A random-field ferromagnet on the triangular lattice, repeating every 20 sites

The infinite triangular lattice consists of the integer points (x, y), with metric R² = x² + xy + y². Spins σ = ±1 have H = −Σ J σσ′ − Σ η σ, with bonds on the pairs at R² = 1. The couplings have periods (5,0) and (0,4). Counting x from 0 along each row, the rows y = 0 to 3 of a cell are abcde, fghij, klmno, pqrst. Two letters name a bond, which may cross into the next cell. Unless listed, J = 1 and η = 0.

Sample 1: η = −1 on i, q, s; η = 1 on e; η = −2 on h; η = −4 on f; η = 4 on n; η = −5 on b, c; η = 5 on j; η = −6 on l, r, t; η = 6 on d.
Sample 2: η = −1 on p; η = 2 on o; η = −3 on g, k; η = 3 on j; η = −4 on r; η = 5 on h; η = −6 on q; η = 6 on f.
Sample 3: η = −2 on s; η = 2 on c, e, k, l, t; η = 4 on b; η = −6 on j, o, q; η = 6 on i, p.
Sample 4: η = 1 on q; η = −3 on k; η = 3 on i; η = −4 on g, p; η = 4 on s; η = −5 on m; η = 5 on n.

Bound each sample's ground-state energy per cell, E₀, over all configurations of the infinite lattice.

Per cell, E = −S + 2W, where S is the sum of the strengths |J| and |η|, and W is that sum over the broken (positive) terms. A path of bonds between opposite fields, written [a…b], must break a bond or an end's field. If such paths are weighted so that those through each term add to at most its strength, their total weight is at most W. Those tried here repeat no letter and have at most 6 terms.

Sample 1 has S = 113. Its shortest candidates have 3 terms ([cd], [dh], [di], [ds], [dt], [ei], [et], [fj], [ij], [in], [nr], [ns]), and the best weights give W ≥ 8. Breaking cd, dh, dt, et, fj, nr, i, s in every cell (a single letter is a field) would pay for these, but gives [baj] no break. Allowing up to 4, 5 terms (72, 360 candidates) gives 15, 16.
The certificate puts weight 1 on [cd], [ds], [dt], [dh], [fj], [ij], [nr], [dih], [det], [epl], [fon], [jot], [jaq], [nsr], [nmr], [baej]. So E₀ ≥ −113 + 2·16 = −81.
Setting σ = +1 only on d breaks cd, de, dh, di, ds, dt, e, j, n, so W = 16 and E₀ = −81. The shortest paths proved 50% of W.

Sample 2 has S = 93. Its shortest candidates have 3 terms ([fg], [fk], [gh], [ko]), and the best weights give W ≥ 4. Breaking fg, fk, gh, ko in every cell would pay for these, but gives [fap] no break. Allowing up to 4, 5 terms (37, 196 candidates) gives 13, 16.
The certificate puts weight 1 on [fk], [fg], [gh], [ko], [faq], [fbq], [hmr], [hcr], [hlq], [jep], [osr], [fotk], [fjnr], [gcdh], [japq], [jimq]. So E₀ ≥ −93 + 2·16 = −61.
Setting σ = −1 on the whole cell breaks f, h, j, o, so W = 16 and E₀ = −61. The shortest paths proved 25% of W.

Sample 3 has S = 106. Its shortest candidates have 3 terms ([bq], [cs], [ej], [ij], [ko], [lq], [ot], [pq], [st]), and the best weights give W ≥ 9. Breaking bq, cs, ej, ij, ko, lq, ot, pq, st in every cell would pay for these, but gives [brs] no break. Allowing up to 4, 5 terms (61, 303 candidates) gives 17, 18.
The certificate puts weight 1 on [bq], [cs], [ej], [ij], [ko], [lq], [ot], [pq], [brq], [bfo], [baq], [eaj], [ino], [ids], [jfk], [lmq], [ost], [crnj]. So E₀ ≥ −106 + 2·18 = −70.
Setting σ = −1 only on j, o, q breaks aj, aq, bq, ej, fj, fo, ij, jn, ko, lq, mq, no, os, ot, pq, qr, s, so W = 18 and E₀ = −70. The shortest paths proved 50% of W.

Sample 4 has S = 89. Its shortest candidates have 3 terms ([im], [mn], [mq], [pq]), and the best weights give W ≥ 3. Breaking im, mn, q in every cell would pay for these, but gives [gcs] no break. Allowing up to 4, 5 terms (25, 144 candidates) gives 9, 13.
The certificate puts weight 1 on [im], [mq], [mn], [gcs], [ghi], [iep], [kon], [mrs], [gfos], [mhds], [nstp], [njap], [nrqp]. So E₀ ≥ −89 + 2·13 = −63.
Setting σ = −1 on the whole cell breaks i, n, q, s, so W = 13 and E₀ = −63. The shortest paths proved 23% of W.

All this took 0.2 s, with the cell's paths already listed.